Order of two Bloch levels at k = (1/2, 1/2, 0) in a body-centred tetragonal lattice with space group I4/m

A particle in the infinite continuum has H = −∇² + V, with

V = 0.5 C₁ + 0.3 C₂
C₁ = cos x cos z + cos y cos z
C₂ = cos(2x + y) cos z + cos(x − 2y) cos z

The coordinates are the phases bᵢ·r of the conventional cell's reciprocal basis, so ∇² = ∂x² + ∂y² + 0.25∂z², with energies in units of ħ²b₁²/2m. Reciprocal vectors G = (h, j, l) have integer entries with h + j + l even, and |G|² = h² + j² + 0.25l².

At Bloch vector k = (1/2, 1/2, 0), sector A is even under (x, y, z) → (x, y, −z) and (−x, −y, −z). Sector B is even under (x, y, −z), and odd under (−x, −y, −z). Bound their lowest levels, E_A and E_B, and Δ = E_B − E_A.

Bounds are rounded outwards (lower ones down, upper ones up), and each term in a sum's upper bound is rounded up. Percentages, and bounds on Δ for this V, come from the printed numbers.

Term by term, V ≥ v = −(0.5×2 + 0.3×2) = −1.6.

Sector A has symmetrized waves of kinetic energy 0.5, 0.75, 1.5, …, of which seven are needed.

function | kinetic energy t | mean square
f₁ = cos(x/2 + y/2) | 0.5 | 1/2
f₂ = cos(x/2 − y/2) cos z | 0.75 | 1/4
f₃ = cos(3x/2 + y/2) cos z | 2.75 | 1/4
f₄ = cos(x/2 + 3y/2) cos z | 2.75 | 1/4
f₅ = cos(3x/2 − 3y/2) cos z | 4.75 | 1/4
f₆ = cos(x/2 − 5y/2) cos z | 6.75 | 1/4
f₇ = cos(5x/2 + 3y/2) cos z | 8.75 | 1/4

C₁f₁ = f₂ + (1/2) f₃ + (1/2) f₄
C₂f₁ = (1/2) f₃ + (1/2) f₅ + (1/2) f₆ + (1/2) f₇
Vf₁ = 0.5 f₂ + 0.4 f₃ + 0.25 f₄ + 0.15 f₅ + 0.15 f₆ + 0.15 f₇

So f₁ has energy θ = 0.5, and squared couplings (after normalization) w₂ = 0.5²/2 = 0.125, w₃ = 0.4²/2 = 0.08, w₄ = 0.25²/2 = 0.03125, w₅ = 0.15²/2 = 0.01125, w₆ = 0.15²/2 = 0.01125 and w₇ = 0.15²/2 = 0.01125. W = V − v is nonnegative with mean 1.6 in f₁, so Cauchy–Schwarz gives W ≥ |Wf₁⟩⟨Wf₁|/⟨f₁, Wf₁⟩ (Aronszajn). This rank-one term lifts the lowest level of −∇² + v from −1.1 to at least E, for any E between that and the next level, −0.85, at which Σ w/(t + v − E) ≤ 1.6²/(E + 1.1) − 1.6. At E = −0.87 the left side is 0.125/0.02 + 0.11125/2.02 + 0.01125/4.02 + 0.01125/6.02 + 0.01125/8.02 ≤ 6.250 + 0.056 + 0.003 + 0.002 + 0.002 = 6.313 and the right is at least 9.53, so E_A ≥ −0.87. V averages 0 in f₂, so f₁ + u f₂ has energy (0.5 + 0.5 u + 0.375 u²)/(1 + 0.5 u²), and u = −1 gives E_A ≤ 0.25.

Sector B starts at t = 0.5, 0.75, 1.5, …, of which six are needed.

function | t | mean square
g₁ = sin(x/2 + y/2) | 0.5 | 1/2
g₂ = sin(3x/2 + y/2) cos z | 2.75 | 1/4
g₃ = sin(x/2 + 3y/2) cos z | 2.75 | 1/4
g₄ = sin(3x/2 − 3y/2) cos z | 4.75 | 1/4
g₅ = sin(x/2 − 5y/2) cos z | 6.75 | 1/4
g₆ = sin(5x/2 + 3y/2) cos z | 8.75 | 1/4

C₁g₁ = (1/2) g₂ + (1/2) g₃
C₂g₁ = −(1/2) g₂ + (1/2) g₄ − (1/2) g₅ + (1/2) g₆
Vg₁ = 0.1 g₂ + 0.25 g₃ + 0.15 g₄ − 0.15 g₅ + 0.15 g₆

Here θ = 0.5, and w₂ = 0.1²/2 = 0.005, w₃ = 0.25²/2 = 0.03125, w₄ = 0.15²/2 = 0.01125, w₅ = 0.15²/2 = 0.01125 and w₆ = 0.15²/2 = 0.01125. Now W has mean 1.6, and E = −0.86 lies between −1.1 and −0.85. The sum is 0.03625/2.01 + 0.01125/4.01 + 0.01125/6.01 + 0.01125/8.01 ≤ 0.019 + 0.003 + 0.002 + 0.002 = 0.026, against 1.6²/0.24 − 1.6 ≥ 9.066, so E_B ≥ −0.86. V averages 0 in g₃, so g₁ + u g₃ has energy (0.5 + 0.25 u + 1.375 u²)/(1 + 0.5 u²), and u = −0.11 gives E_B ≤ 0.49.

So far −1.11 ≤ Δ ≤ 1.36, which leaves the order open. Now let P project on a sector's n functions of least kinetic energy, listed above or not. Ritz's upper bound ignores the rest. Schur's lower bound keeps the couplings to them, but lowers V to −1.6 among them. Aronszajn's lowers W = V + 1.6 ≥ 0 to WP(PWP)⁻¹PW, and also bounds the second level, which Temple's inequality needs.

sector | n | Ritz (upper) | Schur | Aronszajn | Temple | (upper − best lower)/splitting | time
A | 1 | 0.50 | −0.95 | −0.87 | no bound | 425% | 4 ms
A | 3 | 0.24 | 0.07 | 0.09 | −0.22 | 47% | 5 ms
A | 8 | 0.177 | 0.144 | 0.147 | 0.039 | 9.3% | 5 ms
A | 20 | 0.1604 | 0.1541 | 0.1543 | 0.1074 | 1.9% | 9 ms
A | 45 | 0.15535 | 0.15523 | 0.15523 | 0.15342 | 0.037% | 16 ms
A | 102 | 0.1552464 | 0.1552452 | 0.1552452 | 0.1552143 | 0.00037% | 29 ms
B | 1 | 0.50 | −0.86 | −0.86 | no bound | 422% | 6 ms
B | 3 | 0.500 | 0.439 | 0.442 | −0.132 | 18% | 7 ms
B | 8 | 0.4838 | 0.4749 | 0.4750 | 0.3202 | 2.7% | 7 ms
B | 20 | 0.4810 | 0.4765 | 0.4766 | 0.3777 | 1.4% | 6 ms
B | 45 | 0.477582 | 0.477537 | 0.477537 | 0.475469 | 0.014% | 11 ms
B | 102 | 0.47754289 | 0.47754245 | 0.47754245 | 0.47750304 | 0.00014% | 34 ms

Hence 0.32229605 ≤ Δ ≤ 0.32229769, and A is lower. Among all the levels at this k (uncertified), E_A is band 1 and E_B is band 2.

First-order perturbation theory gives Δ = 0, missing the splitting. Second order gives 0.5 − 0.125/0.25 − 0.11125/2.25 − 0.01125/4.25 − 0.01125/6.25 − 0.01125/8.25 ≈ −0.05526 for A, which is provably too low, by about 65% of |Δ|. For B it gives 0.5 − 0.03625/2.25 − 0.01125/4.25 − 0.01125/6.25 − 0.01125/8.25 ≈ 0.47808, which is provably too high, by about 0.17% of |Δ|.

With λV in place of V, the two unrounded second-order sums predict Δ ≈ 0.5333 λ².

λ | predicted | certified Δ
−1 | 0.533 | [0.322, 0.323]
0.25 | 0.0333 | [0.0308, 0.0309]
0.5 | 0.133 | [0.106, 0.107]
1 | 0.533 | [0.322, 0.323]
2 | 2.13 | [0.896, 0.897]
4 | 8.53 | [2.23, 2.24]